Stability against breakup of t d p̄ p̄ K⁻

Five point charges move in continuous three-dimensional space, with H = Σ pᵢ²/2mᵢ + Σᵢ<ⱼ qᵢqⱼ/rᵢⱼ and ħ = 1. Particles 1 to 5 are t, d, p̄, p̄, K⁻, with charges +1, +1, −1, −1, −1 and masses 26.58, 17.75, 8.88, 8.88, 4.672 in muon masses, so that energies are in muonic hartree. Only Coulomb forces act, and nothing decays. E is the bottom of the spectrum, at zero total momentum, with identical particles symmetric in space. Labels such as 13 name groups of particles. Is there a bound state, and by how much?

All bounds are rounded outwards (lower ones down, upper ones up). Percentages come from the printed numbers and, except the first trial function's, are rounded down.

By the HVZ theorem the continuum starts at the lowest breakup into two fragments. A trial energy proves binding only against lower bounds on those. A fragment with no attraction counts as 0, and a pair with attraction −g/r and ν = 1/mᵢ + 1/mⱼ has −g²/(2ν). Triples are bounded below by a verified local energy (Barta) or by their pairs, and quadruples by a splitting into triples or by H₂'s clamped-nuclei curve. Upper bounds come from Gaussians or from their own breakups. Rounded outwards:
13 (t p̄), 14: g = 1, ν = 1/26.58 + 1/8.88, energy [−3.32813, −3.32812]
15 (t K⁻): g = 1, ν = 1/26.58 + 1/4.672, energy [−1.98679, −1.98678]
23 (d p̄), 24: g = 1, ν = 1/17.75 + 1/8.88, energy [−2.95945, −2.95944]
25 (d K⁻): g = 1, ν = 1/17.75 + 1/4.672, energy [−1.84926, −1.84925]
123 (t d p̄), 124: [−3.40692, −3.38465], at least 1.6% below its pair 13
125 (t d K⁻): [−2.08680, −2.07829], at least 4.6% below its pair 15
134 (t p̄ p̄): [−3.50088, −3.48020], at least 4.5% below its pair 13
135 (t p̄ K⁻), 145: [−3.33364, −3.32812], not shown to be below its pair 13
234 (d p̄ p̄): [−3.11460, −3.09294], at least 4.5% below its pair 23
235 (d p̄ K⁻), 245: [−2.96496, −2.95944], not shown to be below its pair 23
1234 (t d p̄ p̄): [−7.24169, −6.54163]
1235 (t d p̄ K⁻), 1245: [−6.06647, −5.31033]
1345 (t p̄ p̄ K⁻): [−4.33405, −3.48020]
2345 (d p̄ p̄ K⁻): [−3.89517, −3.09294]

The breakups, up to symmetry, are:
fragments | their charges | energy
1234 + 5 | 0, −1 | [−7.24169, −6.54163]
235 + 14 | −1, 0 | [−6.29309, −6.28756]
135 + 24 | −1, 0 | [−6.29309, −6.28756]
134 + 25 | −1, 0 | [−5.35014, −5.32945]
1235 + 4 | 0, −1 | [−6.06647, −5.31033]
234 + 15 | −1, 0 | [−5.10139, −5.07972]
1345 + 2 | −2, +1 | [−4.33405, −3.48020]
123 + 45 | +1, −2 | [−3.40692, −3.38465]
2345 + 1 | −2, +1 | [−3.89517, −3.09294]
125 + 34 | +1, −2 | [−2.08680, −2.07829]
345 + 12 | −3, +2 | 0
The lowest is 1234 + 5.

A first trial function is exp(−Σ aᵢⱼrᵢⱼ²), with a₁₃ = a₁₄ = 5.5, a₁₅ = 0.030, a₂₃ = a₂₄ = 4.1, a₂₅ = 0.026 and the rest zero. Its kinetic energy is (3/2)Σaν ≈ (3/2)(2 × 5.5 × 0.1502 + 0.030 × 0.2517 + 2 × 4.1 × 0.1690 + 0.026 × 0.2704) ≈ 4.58. Each ⟨1/r⟩ is √(8/(πΩ)), where Ω is the pair's resistance in a network of conductances aᵢⱼ: Ω₁₂ = 0.2122, Ω₁₃ = Ω₁₄ = 0.1429, Ω₁₅ = 17.90, Ω₂₃ = Ω₂₄ = 0.1738, Ω₂₅ = 17.92, Ω₃₄ = 0.2083, Ω₃₅ = Ω₄₅ = 17.96. The potential energy is 3.464 − 2 × 4.221 − 0.3772 − 2 × 3.828 − 0.3770 + 3.496 + 2 × 0.3765 ≈ −9.14. The total, about −4.56, is 37% short of −7.24169.

Sums of such Gaussians, symmetrized and with every aᵢⱼ locally optimized as a random search adds terms, under a growing cap on their widths, give in ball arithmetic the upper bounds U. Margins are relative, and rounded down.
Gaussians | U | margin below −7.24169 | below −6.54163 (no proof) | seconds
1 | −5.315 | −26.7% | −18.8% | 0.1
4 | −6.203 | −14.4% | −5.18% | 0.6
12 | −6.472 | −10.7% | −1.07% | 1.6
35 | −6.53304 | −9.79% | −0.132% | 3.0
100 | −6.54122 | −9.68% | −0.00627% | 6.9
300 | −6.54203 | −9.67% | 0.00611% | 32

The best U is 4.0×10⁻⁴ below the fragments' own upper bound, but two upper bounds prove nothing. Binding stays unproved until 1234 + 5 can be shown to lie above −6.54203. A separate splitting of H into triples gives E ≥ −10.052, so the binding energy is at most 3.52.

In the last trial state (⟨1/r⟩ is rounded so as to raise the energy, and ⟨r⟩ is uncertified):
pairs | qᵢqⱼ | ⟨1/r⟩ | ⟨r⟩ | ⟨r⟩ of the pair alone
12 | +1 | 2.9833 | 0.429 | –
13, 14 | −1 | 4.9495 | 0.329 | 0.225
15 | −1 | 0.023538 | 54.1 | 0.377
23, 24 | −1 | 4.5091 | 0.350 | 0.253
25 | −1 | 0.023538 | 54.1 | 0.406
34 | +1 | 2.8499 | 0.464 | –
35, 45 | +1 | 0.023538 | 54.1 | –